From DQG towards DQG+T1+T2, one inequality at a time: HSO⁻, (8e, 6o)

The model geometry is Cs, with these bond lengths in Å: S–O 1.59; S–H 1.42. Angle: H–S–O 109°. H is the Coulomb Hamiltonian of 8 electrons in the 6 natural orbitals of a ¹A′ CASSCF/cc-pVDZ solution, with 9 inner orbitals (7 a′, 2 a″) kept full. This finite model is defined by its integrals in double precision, and its lower bounds say nothing about the continuum.

Orbitals (Cs labels; main atomic weights; outer means beyond the valence shells):
1 (a″): O 2pπ
2 (a′): O 2s
3 (a′): O 2p
4 (a′): σ(S–O); O 2p 60%, S 3p 35%
5 (a′): σ*(S–O); S 3p 37%, O 2p 34%, non-valence 10%
6 (a′): partly outer O p

The determinant Φ with occupations |222200⟩ lies at −472.8928 hartree. E is H's lowest singlet eigenvalue, in millihartree (mEh) from there, and −E will be called the correlation energy. Starting from the DQG lower bound, how much does each short violated inequality of type T1 or T2 buy?

Energy bounds are rounded outwards (lower ones down, upper ones up). The gaps and percentages that follow come from the printed numbers.

⟨H⟩ is linear in the one- and two-electron density matrices (the moments), so its minimum under conditions that every state obeys is a lower bound, here certified in interval arithmetic. The minimizing moments are called the optimum. With annihilators a, occupations n = a†a and their total N, ⟨B†B⟩ ≥ 0 for any linear combination B of monomials aa (D), a†a† (Q) or a†a (G). For aaa (T1) or a†aa (T2), the three-electron terms cancel in ⟨B†B + BB†⟩ ≥ 0. The moments are spin-invariant, and obey the sum rules ⟨X(N − 8)⟩ = ⟨XS_z⟩ = 0 for X = 1 or a†a.

Full CI (65 ¹A′ functions) gives a state Ψ with the leading weights |222200⟩ 0.970, |221111⟩ 0.012, |222020⟩ 0.0099, |220202⟩ 0.0059, |202220⟩ 0.00053, |220220⟩ 0.00037 and occupations 1.999, 1.998, 1.975, 1.967, 0.035, 0.025. Ψ proves E ≤ −60.3052 and is numerically exact, so a lower bound's gap to that is its own slack. DQG gives E ≥ −61.784, a gap of 2.5% of the correlation energy, and DQG+T1+T2 gives E ≥ −60.4611 (0.26%, in 0.9 s). Each step below finds a few monomials that expose a violation in the last optimum, imposes the condition on all their combinations (a small block of its matrix), and minimizes again. Progress is given as a share of the way from DQG to DQG+T1+T2. Moments are uncertified, and those of the DQG optimum include the occupations 1.999, 1.998, 1.973, 1.966, 0.036, 0.027.

Step 1. The optimum violates T2 on orbitals 3 [O 2p], 4 [σ(S–O)], 5 [σ*(S–O)] and 6 [partly outer O p]. Take B₁ = a†₅↓a₆↑a₅↑ and B₂ = a†₃↓a₅↑a₄↑ (braces are anticommutators).
rounded mean of | Ψ | DQG
{B₁†, B₁} = n₅↑(1−n₅↓)n₆↑ + (1−n₅↑)n₅↓(1−n₆↑) = n₅↓ − n₅↑n₅↓ + n₅↑n₆↑ − n₅↓n₆↑ | 0.0044 | 0.0046
{B₂†, B₂} = (1−n₃↓)n₄↑n₅↑ + n₃↓(1−n₄↑)(1−n₅↑) | 0.0005 | 0.0000
{B₁†, B₂} = −[n₅↑ + (1−n₅↑)]a†₃↓a†₆↑a₅↓a₄↑ = −a†₃↓a†₆↑a₅↓a₄↑ | 0.0014 | 0.0019
In the last column B₂ has a mean square of about zero, which by Cauchy–Schwarz leaves no room for such a cross term. For B = B₁ − 2B₂, ⟨B†B + BB†⟩ = 0.0046 + 4×0.0000 − 4×0.0019 = −0.0030, against 0.0008 in Ψ. Then E ≥ −61.744, up by 0.040, and 3.0% of the way.

Step 2. The optimum violates T2 on orbitals 3 [O 2p], 4 [σ(S–O)], 5 [σ*(S–O)] and 6 [partly outer O p]. Take B₁ = a†₅↓a₆↑a₄↑ and B₂ = a†₄↓a₄↑a₃↑.
rounded mean of | Ψ | after step 1
{B₁†, B₁} = n₄↑(1−n₅↓)n₆↑ + (1−n₄↑)n₅↓(1−n₆↑) = n₅↓ − n₄↑n₅↓ + n₄↑n₆↑ − n₅↓n₆↑ | 0.0160 | 0.0164
{B₂†, B₂} = n₃↑n₄↑(1−n₄↓) + (1−n₃↑)(1−n₄↑)n₄↓ | 0.0044 | 0.0041
{B₁†, B₂} = −[n₄↑ + (1−n₄↑)]a†₄↓a†₆↑a₅↓a₃↑ = −a†₄↓a†₆↑a₅↓a₃↑ | −0.0082 | −0.0088
In the last column the cross term's size exceeds the Cauchy–Schwarz limit √(0.0164×0.0041) = 0.0082. For B = B₁ + 2B₂, ⟨B†B + BB†⟩ = 0.0164 + 4×0.0041 − 4×0.0088 = −0.0024, against 0.0008 in Ψ. Then E ≥ −61.661, up by 0.083, and 9.3% of the way.

Step 3. The optimum violates T2 on orbitals 2 [O 2s], 3 [O 2p], 5 [σ*(S–O)] and 6 [partly outer O p]. Take B₁ = a†₅↑a₆↑a₂↑ and B₂ = a†₂↓a₃↓a₂↑.
rounded mean of | Ψ | after step 2
{B₁†, B₁} = n₂↑(1−n₅↑)n₆↑ + (1−n₂↑)n₅↑(1−n₆↑) = n₅↑ − n₂↑n₅↑ + n₂↑n₆↑ − n₅↑n₆↑ | 0.01039 | 0.01062
{B₂†, B₂} = n₂↑(1−n₂↓)n₃↓ + (1−n₂↑)n₂↓(1−n₃↓) | 0.00010 | −0.00003
{B₁†, B₂} = [n₂↑ + (1−n₂↑)]a†₂↓a†₆↑a₅↑a₃↓ = a†₂↓a†₆↑a₅↑a₃↓ | −0.00058 | −0.00094
The last column's −0.00003 for B₂ is already impossible, and the cross term makes it worse. For B = B₁ + 7B₂, ⟨B†B + BB†⟩ = 0.01062 − 49×0.00003 − 14×0.00094 = −0.00401, against 0.00717 in Ψ. Then E ≥ −61.633, up by 0.028, and 11% of the way.

Step 4. The optimum violates T2 on orbitals 1 [O 2pπ] and 4 [σ(S–O)]. For B = a†₁↓a₄↑a₁↑, {B†, B} = n₁↑(1−n₁↓)n₄↑ + (1−n₁↑)n₁↓(1−n₄↑) = n₁↓ − n₁↑n₁↓ + n₁↑n₄↑ − n₁↓n₄↑ has the rounded mean 0.00000 in Ψ, but −0.00007 in that optimum. Then E ≥ −61.623, up by 0.010, and 12% of the way.

Step 5. The optimum violates T2 on orbitals 3 [O 2p], 4 [σ(S–O)], 5 [σ*(S–O)] and 6 [partly outer O p]. Take B₁ = a†₄↓a₅↑a₃↑, B₂ = a†₅↓a₆↑a₅↑ and B₃ = a†₃↓a₅↑a₄↑.
rounded mean of | Ψ | after step 4
{B₁†, B₁} = n₃↑(1−n₄↓)n₅↑ + (1−n₃↑)n₄↓(1−n₅↑) = n₄↓ − n₃↑n₄↓ + n₃↑n₅↑ − n₄↓n₅↑ | 0.01584 | 0.01662
{B₂†, B₂} = n₅↑(1−n₅↓)n₆↑ + (1−n₅↑)n₅↓(1−n₆↑) | 0.00442 | 0.00461
{B₃†, B₃} = (1−n₃↓)n₄↑n₅↑ + n₃↓(1−n₄↑)(1−n₅↑) | 0.00055 | 0.00049
{B₁†, B₂} = −[n₅↑ + (1−n₅↑)]a†₃↑a†₅↓a₆↑a₄↓ = −a†₃↑a†₅↓a₆↑a₄↓ | −0.00822 | −0.00878
{B₁†, B₃} = −[n₅↑ + (1−n₅↑)]a†₃↑a†₃↓a₄↓a₄↑ = −a†₃↑a†₃↓a₄↓a₄↑ | −0.00274 | −0.00257
{B₂†, B₃} = −[n₅↑ + (1−n₅↑)]a†₃↓a†₆↑a₅↓a₄↑ = −a†₃↓a†₆↑a₅↓a₄↑ | 0.00142 | 0.00151
For B = B₁ + 2B₂ − B₃, the last column gives ⟨B†B + BB†⟩ = 0.01662 + 4×0.00461 + 0.00049 − 4×0.00878 + 2×0.00257 − 4×0.00151 = −0.00047, against 0.00099 in Ψ. Then E ≥ −61.602, up by 0.021, and 14% of the way.

Step 6. The optimum violates T2 on orbitals 2 [O 2s], 3 [O 2p], 5 [σ*(S–O)] and 6 [partly outer O p]. Take B₁ = a†₃↓a₆↑a₂↑ and B₂ = a†₂↓a₅↑a₂↑.
rounded mean of | Ψ | after step 5
{B₁†, B₁} = n₂↑(1−n₃↓)n₆↑ + (1−n₂↑)n₃↓(1−n₆↑) = n₃↓ − n₂↑n₃↓ + n₂↑n₆↑ − n₃↓n₆↑ | 0.00695 | 0.00684
{B₂†, B₂} = n₂↑(1−n₂↓)n₅↑ + (1−n₂↑)n₂↓(1−n₅↑) | 0.00008 | 0.00005
{B₁†, B₂} = −[n₂↑ + (1−n₂↑)]a†₂↓a†₆↑a₅↑a₃↓ = −a†₂↓a†₆↑a₅↑a₃↓ | 0.00058 | 0.00087
In the last column the cross term's size exceeds the Cauchy–Schwarz limit √(0.00684×0.00005) = 0.00058. For B = B₁ − 6B₂, ⟨B†B + BB†⟩ = 0.00684 + 36×0.00005 − 12×0.00087 = −0.00180, against 0.00287 in Ψ. Then E ≥ −61.584, up by 0.018, and 15% of the way.

Step 7. The optimum violates T2 on orbitals 3 [O 2p], 4 [σ(S–O)], 5 [σ*(S–O)] and 6 [partly outer O p]. Take B₁ = a†₆↓a₆↑a₅↑, B₂ = a†₄↓a₆↑a₃↑ and B₃ = a†₄↓a₅↑a₄↑.
rounded mean of | Ψ | after step 6
{B₁†, B₁} = n₅↑n₆↑(1−n₆↓) + (1−n₅↑)(1−n₆↑)n₆↓ = n₆↓ + n₅↑n₆↑ − n₅↑n₆↓ − n₆↑n₆↓ | 0.00442 | 0.00464
{B₂†, B₂} = n₃↑(1−n₄↓)n₆↑ + (1−n₃↑)n₄↓(1−n₆↑) | 0.00057 | 0.00044
{B₃†, B₃} = n₄↑(1−n₄↓)n₅↑ + (1−n₄↑)n₄↓(1−n₅↑) | 0.00036 | 0.00043
{B₁†, B₂} = [n₆↑ + (1−n₆↑)]a†₄↓a†₅↑a₆↓a₃↑ = a†₄↓a†₅↑a₆↓a₃↑ | −0.00142 | −0.00146
{B₁†, B₃} = −[n₅↑ + (1−n₅↑)]a†₄↓a†₆↑a₆↓a₄↑ = −a†₄↓a†₆↑a₆↓a₄↑ | −0.00119 | −0.00133
{B₂†, B₃} = [(1−n₄↓) + n₄↓]a†₃↑a†₆↑a₅↑a₄↑ = a†₃↑a†₆↑a₅↑a₄↑ | 0.00035 | 0.00028
For B = B₁ + 2B₂ + 2B₃, the last column gives ⟨B†B + BB†⟩ = 0.00464 + 4×0.00044 + 4×0.00043 − 4×0.00146 − 4×0.00133 + 8×0.00028 = −0.00080, against 0.00050 in Ψ. Then E ≥ −61.557, up by 0.027, and 17% of the way.

Step 8. The optimum violates T2 on orbitals 2 [O 2s] and 6 [partly outer O p]. For B = a†₂↓a₆↑a₂↑, {B†, B} = n₂↑(1−n₂↓)n₆↑ + (1−n₂↑)n₂↓(1−n₆↑) = n₂↓ − n₂↑n₂↓ + n₂↑n₆↑ − n₂↓n₆↑ has the mean 0.00003 in Ψ, but −0.00003 in that optimum. Then E ≥ −61.553, up by 0.004, and 17% of the way.

Some later steps, taken in the same way:
step | type | the block's lowest eigenvalue | E ≥ | of the way | gap over −E
10 | T2 | −0.000038 | −61.541 | 18% | 2.0%
15 | T2 | −0.000096 | −61.507 | 21% | 2.0%
20 | T2 | −0.000064 | −61.464 | 24% | 1.9%
30 | T2 | −0.000031 | −61.443 | 26% | 1.9%
40 | T2 | −0.000007 | −61.422 | 27% | 1.9%

At step 10, withdrawing the block of step 1, 2, 3, 4, 5, 6, 7 or 8 would cost under 0.001, 0.019, under 0.001, under 0.001, 0.008, 0.046, 0.028 or 0.008 mEh. After step 40, the whole matrices still have an eigenvalue of −0.00053 in T1 and −0.00070 in T2.